Exactly solvable pieces for the spin-1/2 Heisenberg model on the square-octagon lattice, J = (1, 1)

Spins 1/2 sit on the infinite square-octagon lattice (4.8²). Its 2D cell has four sites (A1 to A4), and A4(0,−1) is A4 shifted by (0,−1) cells. Each cell's six bonds form two symmetry classes:
class 1, J₁ = 1: A1–A2, A1–A3, A2–A4, A3–A4 (making squares)
class 2, J₂ = 1: A1–A4(0,−1), A2–A3(1,0) (making dimers)
H = Σ J Sᵢ·Sⱼ counts each bond once, with ħ = 1. Bound the ground-state energy per site, e.

Decimal bounds are rounded outwards (lower ones down, upper ones up). Gaps and percentages come from the printed numbers.

Let cₖ be the mean of ⟨S·S⟩ over class k. The classes have 1 and 1/2 bonds per site, so e = c₁ + (1/2)c₂. An operator inequality on a small piece, averaged over its symmetry copies, constrains c₁ and c₂ in any state. Minimizing e under such constraints gives a lower bound. A piece's sites are numbered as listed, and a sum of spins shares its letter with its quantum number.

Single bonds allow −3/4 ≤ c₁, c₂ ≤ 1/4, so e ≥ −9/8, with the optimum c = (−3/4, −3/4).

Stars.
(a) On the three-arm star {A1, A2, A3, A4(0,−1)}, K = S₂+S₃+S₄ and T = S₁+K give S₁·K = (1/2)T(T+1) − (1/2)K(K+1) − 3/8, with minimum −5/4 at (K, T) = (3/2, 1) (next −3/4 at (1/2, 0), then 1/4 at (1/2, 1)). Its bonds 1–2, 1–3 (class 1) and 1–4 (class 2) give 2c₁ + c₂ ≥ −5/4, which the last optimum's −9/4 violates.
By (a), e = (1/2)(2c₁ + c₂) ≥ −5/8, now at c = (−1/4, −3/4).

Complete multipartite pieces.
(b) On the square {A1, A4, A2, A3} (opposite corners first), K = S₁+S₂, L = S₃+S₄ and T = K+L give K·L = (1/2)T(T+1) − (1/2)L(L+1) − (1/2)K(K+1), with minimum −2 at (K, L, T) = (1, 1, 0) (next −1 at (1, 1, 1)). Its four bonds of class 1 give 4c₁ ≥ −2, which the last optimum's −1 satisfies.
They gain nothing, as c = (−1/4, −3/4) still satisfies the one inequality kept for these pieces.

Trial states give upper bounds.
Put A2 and A3 down and A1 and A4 up, reversing with each step along the first or second axis. Then 4 of 4 and 2 of 2 bonds are antiparallel, so c = (−1/4, −1/4) and e ≤ −3/8 = −0.375.
On each antiparallel bond, with i up and j down, now apply exp(−2iθ SˣᵢSʸⱼ), and write s = sin θ, u = cos θ. These gates commute, and a partner of spin S shortens a site's mean spin by u^(2S). Summing 2S over a site's partners gives m = 3. With g = uᵐ⁻¹, a gated bond's ⟨S·S⟩ is multiplied by gᵢgⱼ + s(gᵢ + gⱼ):
  c₁ = −(1/4)u⁴ − (1/2)su²
  c₂ = −(1/4)u⁴ − (1/2)su²
At s = 0.36, c ≈ (−0.3461, −0.3461) and e ≤ −0.5191.
Or isolate the square {A1, A4, A2, A3}, repeated in every cell. Rotation-averaged ground states make all other bonds vanish. On {A1, A4, A2, A3}, the levels are those of (b). So e ≤ (−2)/4 = −1/2 = −0.5.

Each row keeps the pieces above it, except in the last column. Gaps run from the exact fractions above to the −0.5191 of the gated state, relative to its magnitude.
pieces added | inequalities kept for these pieces (the strongest for each left side) | e ≥ | gap | e ≥ from these and single bonds
single bonds | 4 | −1.1250 | 117% | −1.1250
stars | 3 | −0.6250 | 20% | −0.6250
complete multipartite pieces | 1 | −0.6250 | 20% | −0.8750
The last column also rests on:
  for complete multipartite pieces, e = (1/2)c₂ + (1/4)(4c₁) ≥ −3/8 − 1/2 = −7/8
Of the inequalities kept in all rows together, two aren't printed above, as no bound in the table needs them.

So −0.6250 ≤ e ≤ −0.5191. With e ≤ −0.5191, the inequalities above force −0.500 ≤ c₁ ≤ −0.144; c₂ ≤ −0.038.

Varying J₂ alone needs no new inequality. The bound is then a broken line:
J₂ | optimal c | e ≥
0 to 1 | (−1/2, −1/4) | −1/2 − (1/8)J₂
1 to 2 | (−1/4, −3/4) | −1/4 − (3/8)J₂